Temple and Schur bounds for Fe₅ as a 5-site fragment of the face-centred cubic lattice

All 5 sites are Fe³⁺ (s = 5/2). H = Σ J Sᵢ·Sⱼ over 5 bonds (model values, cm⁻¹):
J = 10 on 1–3, 1–4, 2–4, 4–5
J = 8 on 3–4
Bound E(S), the lowest energy of total spin S, and find the ground state's spin.

Bounds are rounded outwards (lower ones down, upper ones up), and the squared elements w and the terms of Schur's sum are rounded up. Errors and differences come from the printed numbers.

With S(…) summing spins, H is H₀ = 10 S₁·S₃ + 10 S(1,2,3,5)·S₄ plus V = −2 S₃·S₄. If S(1,3), S(1,3,5) and S(1,2,3,5) have spins a, b and c, H₀ has Kambe's levels ε = 5 a(a+1) − 5 c(c+1) + 5 S(S+1) − 131.25. Also −2 S₃·S₄ ≥ −2×(5/2)×(5/2) = −12.5.

By Weyl, a sector's nth level is at least its nth ε − 12.5; ρ is this bound for n = 2. Its first Kambe state has ⟨H⟩ = η ≥ E, where each bond of V adds J × projection factors × the dot product of the groups it joins. V's squared elements w to other states follow from 6j symbols, and only nonzero ones are listed. Temple gives E ≥ η − Σw/(ρ − η) if η < ρ. The Schur complement gives E ≥ L if L < ρ and Σ w/(ε − 12.5 − L) ≤ η − L.

S = 9/2, 115 multiplets: (a, b, c) = (2, 9/2, 7) at ε = −257.5, (3, 9/2, 7) at −227.5, (3, 11/2, 7) at −227.5, (1, 7/2, 6) at −207.5, …
  η = −257.5 − 2×(1/7)×(−20) = −3525/14, between −251.786 and −251.785, and ρ = −240.
  To (3, 9/2, 7) at −227.5: w = 2²×13500/3773 < 14.32
  To (3, 11/2, 7) at −227.5: w = 2²×10125/7546 < 5.368
  To (1, 7/2, 6) at −207.5: w = 2²×540/91 < 23.74
  To (2, 7/2, 6) at −187.5: w = 2²×375/728 < 2.061
  To (2, 9/2, 6) at −187.5: w = 2²×375/2548 < 0.5887
  To (3, 7/2, 6) at −157.5: w = 2²×405/5096 < 0.3179
  To (3, 9/2, 6) at −157.5: w = 2²×50625/784784 < 0.2581
  To (3, 11/2, 6) at −157.5: w = 2²×3645/392392 < 0.03716
  Temple: E ≥ −251.786 − 46.69086/11.785 ≥ −255.75.
  Schur: L = −253.96 works, as 14.32/13.96 + 5.368/13.96 + 23.74/33.96 + 2.061/53.96 + 0.5887/53.96 + 0.3179/83.96 + 0.2581/83.96 + 0.03716/83.96 ≤ 1.026 + 0.385 + 0.7 + 0.039 + 0.011 + 0.004 + 0.004 + 0.001 = 2.17 ≤ 2.174.

S = 7/2, 120 multiplets: (a, b, c) = (1, 7/2, 6) at ε = −252.5, (2, 7/2, 6) at −232.5, (2, 9/2, 6) at −232.5, (0, 5/2, 5) at −202.5, …
  η = −252.5 − 2×(1/12)×(−35/2) = −2995/12, between −249.584 and −249.583, and ρ = −245.
  To (2, 7/2, 6) at −232.5: w = 2²×1225/162 < 30.25
  To (2, 9/2, 6) at −232.5: w = 2²×175/81 < 8.642
  To (0, 5/2, 5) at −202.5: w = 2²×15925/3168 < 20.11
  To (1, 5/2, 5) at −192.5: w = 2²×325/1056 < 1.232
  To (1, 7/2, 5) at −192.5: w = 2²×325/6336 < 0.2052
  To (2, 5/2, 5) at −172.5: w = 2²×65/198 < 1.314
  To (2, 7/2, 5) at −172.5: w = 2²×325/1782 < 0.7296
  To (2, 9/2, 5) at −172.5: w = 2²×35/1782 < 0.07857
  Temple: E ≥ −249.584 − 62.56137/4.583 ≥ −263.24.
  Schur: L = −254.33 works, as 30.25/9.33 + 8.642/9.33 + 20.11/39.33 + 1.232/49.33 + 0.2052/49.33 + 1.314/69.33 + 0.7296/69.33 + 0.07857/69.33 ≤ 3.243 + 0.927 + 0.512 + 0.025 + 0.005 + 0.019 + 0.011 + 0.002 = 4.744 ≤ 4.746.

S = 11/2, 100 multiplets: (a, b, c) = (3, 11/2, 8) at ε = −252.5, (4, 11/2, 8) at −212.5, (4, 13/2, 8) at −212.5, (2, 9/2, 7) at −202.5, …
  η = −252.5 − 2×(3/16)×(−45/2) = −244.0625, and ρ = −225.
  To (4, 11/2, 8) at −212.5: w = 2²×5625/3328 < 6.7609
  To (4, 13/2, 8) at −212.5: w = 2²×625/832 < 3.0049
  To (2, 9/2, 7) at −202.5: w = 2²×5049/896 < 22.541
  To (3, 9/2, 7) at −172.5: w = 2²×85/128 < 2.6563
  To (3, 11/2, 7) at −172.5: w = 2²×255/1024 < 0.9961
  To (4, 9/2, 7) at −132.5: w = 2²×425/18144 < 0.093695
  To (4, 11/2, 7) at −132.5: w = 2²×2125/89856 < 0.094596
  To (4, 13/2, 7) at −132.5: w = 2²×275/67392 < 0.016323
  Temple: E ≥ −244.0625 − 36.163814/19.0625 ≥ −245.96.
  Schur: L = −245.35 works, as 6.7609/20.35 + 3.0049/20.35 + 22.541/30.35 + 2.6563/60.35 + 0.9961/60.35 + 0.093695/100.35 + 0.094596/100.35 + 0.016323/100.35 ≤ 0.3323 + 0.1477 + 0.7428 + 0.0441 + 0.0166 + 0.001 + 0.001 + 0.0002 = 1.2857 ≤ 1.2875.

S = 5/2, 111 multiplets: (a, b, c) = (0, 5/2, 5) at ε = −237.5, (1, 5/2, 5) at −227.5, (1, 7/2, 5) at −227.5, (2, 5/2, 5) at −207.5, …
  η = −237.5 + 0 = −237.5, and ρ = −240.
  To (1, 5/2, 5) at −227.5: w = 2²×75/4 = 75
  To (1, 7/2, 5) at −227.5: w = 2²×25/8 = 12.5
  To (1, 3/2, 4) at −177.5: w = 2²×1925/648 < 11.89
  To (1, 5/2, 4) at −177.5: w = 2²×275/432 < 2.547
  To (1, 7/2, 4) at −177.5: w = 2²×25/648 < 0.1544
  Temple fails, as η ≥ ρ.
  Schur: L = −248.3 works, as 75/8.3 + 12.5/8.3 + 11.89/58.3 + 2.547/58.3 + 0.1544/58.3 ≤ 9.037 + 1.507 + 0.204 + 0.044 + 0.003 = 10.795 ≤ 10.8.

Diagonalization certifies −253.00985 ≤ E(9/2) ≤ −253.00984. Errors from that upper end, relative to η − E ≈ −251.785 + 253.00984 = 1.22484, with Schur and Ritz keeping the lowest Kambe states exactly:
  Weyl: ≥ −270 (1387%)
  Temple: ≥ −255.75 (224%)
  1 state: ≥ −253.96 (78%), ≤ −251.785 (100%)
  3 states: ≥ −253.21 (16%), ≤ −252.40 (50%)
  9 states: ≥ −253.01058 (0.060%), ≤ −253.0030 (0.56%)
  19 states: ≥ −253.00986 (<0.01%), ≤ −253.00964 (0.016%)

For other spins Weyl gives E(13/2) ≥ −250 from (4, 13/2, 9), E(3/2) ≥ −225 from (0, 5/2, 4), E(15/2) ≥ −225 from (5, 15/2, 10), and no less for the rest. That leaves S = 7/2 and 9/2 open. With every sector diagonalized, E(9/2) ≤ −253.00984 and any other spin has E ≥ −251.869, so 9/2 is lowest, by at least 1.14084 cm⁻¹.